A particle in a floor plan of eleven rectangles

· · A ·
B C D E
F G H I
J · K ·

The columns are 2, 2, 2 and 3 wide, and the rows, from the top, 2, 1, 2 and 2 high. Bound the lowest eigenvalue λ of the continuum −∇² in the lettered region, with ψ = 0 on its walls. How much does λ rise when one rectangle is removed?

Bounds, including those on each rise, are rounded outwards (lower ones down, upper ones up). Gaps and rises come from the printed bounds.

Enlarging the region lowers λ, so the enclosing 9×7 box gives λ ≥ π²(1/81 + 1/49) ≥ 0.3232. Rounding it into a disc of the same area 39 also lowers it (Faber–Krahn), so λ ≥ 2.4048²π/39 ≥ 0.4658. Along a wall-to-wall chord of length ℓ, the kinetic energy is at least π²/ℓ² per unit probability. Summed over the axis-parallel chords through a point, 1/ℓ² is 1/81 + 1/49 = 130/3969 in D and H; 1/81 + 1/25 = 106/2025 in B and F; 1/81 + 1/9 = 10/81 in C, E, G and I; 1/49 + 1/4 = 53/196 in A and K; 1/25 + 1/4 = 29/100 in J. So λ ≥ 130π²/3969 ≥ 0.3232.

The inscribed 9×3 rectangle BCDEFGHI gives λ ≤ 10π²/81 ≤ 1.219. A better trial state mixes the normalized ground states of three rectangles, each extended by zero: u₁ on BCDEFGHI (9×3, level 1.219), u₂ on ADHK (2×7, level 2.669) and u₃ on BFJ (2×5, level 2.863). Where they overlap, (∫uᵢuⱼ, ∫∇uᵢ·∇uⱼ) is (0.466, 0.151) for u₁u₂; (0.148, 0.0769) for u₁u₃. These are rounded to the safe side, and ψ = 10u₁ + 2u₂ + u₃ has ∫ψ² ≥ 126.6 and ∫|∇ψ|² ≤ 143.017, so λ ≤ 1.130.

Hersch's method gives each shared edge its own number p, and adds p∫ψ² over that edge to the energy on one side and −p∫ψ² on the other, which changes nothing in total. Each rectangle then separates into intervals with these Robin coefficients at their ends (∞ at walls), and λ is at least the lowest rectangle's level. The table gives each interval's two coefficients and its ground state, with rounded constants and coordinates measured within the rectangle, and adds up the exact levels, each rounded down.

rectangle | x ends: ground state | y ends: ground state | level ≥
A | (∞, ∞): sin(πx/2) | (−1.26, ∞): sinh(1.24(2−y)) | 2.467 − 1.545 = 0.922
B | (∞, −0.52): sinh(0.174x) | (−0.66, ∞): sin(0.976(1−y)) | −0.031 + 0.953 = 0.922
C | (0.52, −0.53): cosh(0.531x + 2.3) | (−0.57, ∞): sin(1.09(1−y)) | −0.283 + 1.184 = 0.901
D | (0.53, 0.63): cos(0.694x − 0.65) | (−0.31, 1.26): sin(0.650(1−y) + 0.48) | 0.482 + 0.421 = 0.903
E | (−0.63, ∞): sinh(0.596(3−x)) | (−0.54, ∞): sin(1.12(1−y)) | −0.355 + 1.259 = 0.904
F | (∞, −0.34): sin(0.475x) | (1.26, 0.66): sin(0.830y + 0.58) | 0.225 + 0.688 = 0.913
G | (0.34, −0.4): cosh(0.415x + 1.2) | (∞, 0.57): sin(1.04y) | −0.173 + 1.074 = 0.901
H | (0.4, 0.47): cos(0.615x − 0.58) | (1.26, 0.31): sin(0.726y + 0.52) | 0.377 + 0.526 = 0.903
I | (−0.47, ∞): sinh(0.385(3−x)) | (∞, 0.54): sin(1.03y) | −0.149 + 1.055 = 0.906
J | (∞, ∞): sin(πx/2) | (∞, −1.26): sinh(1.24y) | 2.467 − 1.545 = 0.922
K | (∞, ∞): sin(πx/2) | (∞, −1.26): sinh(1.24y) | 2.467 − 1.545 = 0.922

Hence λ ≥ 0.901, set by C and G. Subdividing tightens this. Each row below uses the optimal p on its grid for the lower bound, and Rayleigh–Ritz with piecewise biquadratic functions for the upper one. Graded parts grow as 1:3:5:… from both ends.

parts per side | numbers p | functions | lower | upper | gap/upper | time
1 | 13 | 27 | 0.905 | 1.005 | 10% | 6 ms
2 equal | 70 | 141 | 0.922 | 0.992 | 7.1% | 10 ms
4 equal | 316 | 633 | 0.950 | 0.986 | 3.7% | 30 ms
8 equal | 1336 | 2673 | 0.966 | 0.983 | 1.7% | 0.1 s
8 graded | 1336 | 2673 | 0.9739 | 0.9811 | 0.73% | 0.1 s
16 graded | 5488 | 10977 | 0.9787 | 0.9808 | 0.21% | 0.6 s

The certificate's 0.901 closes 85% of the gap between Faber–Krahn's 0.4658 and the upper bound 0.9808.

Removing a rectangle can only raise λ. The same method encloses the new level, here for seven of the rectangles, favouring the well-occupied ones, beside the (uncertified) probability that each held before. Rises are measured from [0.9787, 0.9808].

removed | probability | lower | upper | rise
A | 1.6% | 1.081 | 1.084 | 10% to 11%
D, which cuts off A | 14% | 1.449 | 1.454 | 47% to 49%
E | 3.3% | 1.142 | 1.147 | 16% to 18%
G | 17% | 1.299 | 1.304 | 32% to 34%
H, which cuts off K | 42% | 1.553 | 1.557 | 58% to 60%
I | 13% | 1.208 | 1.212 | 23% to 24%
J | <0.1% | 0.9830 | 0.9865 | 0.22% to 0.80%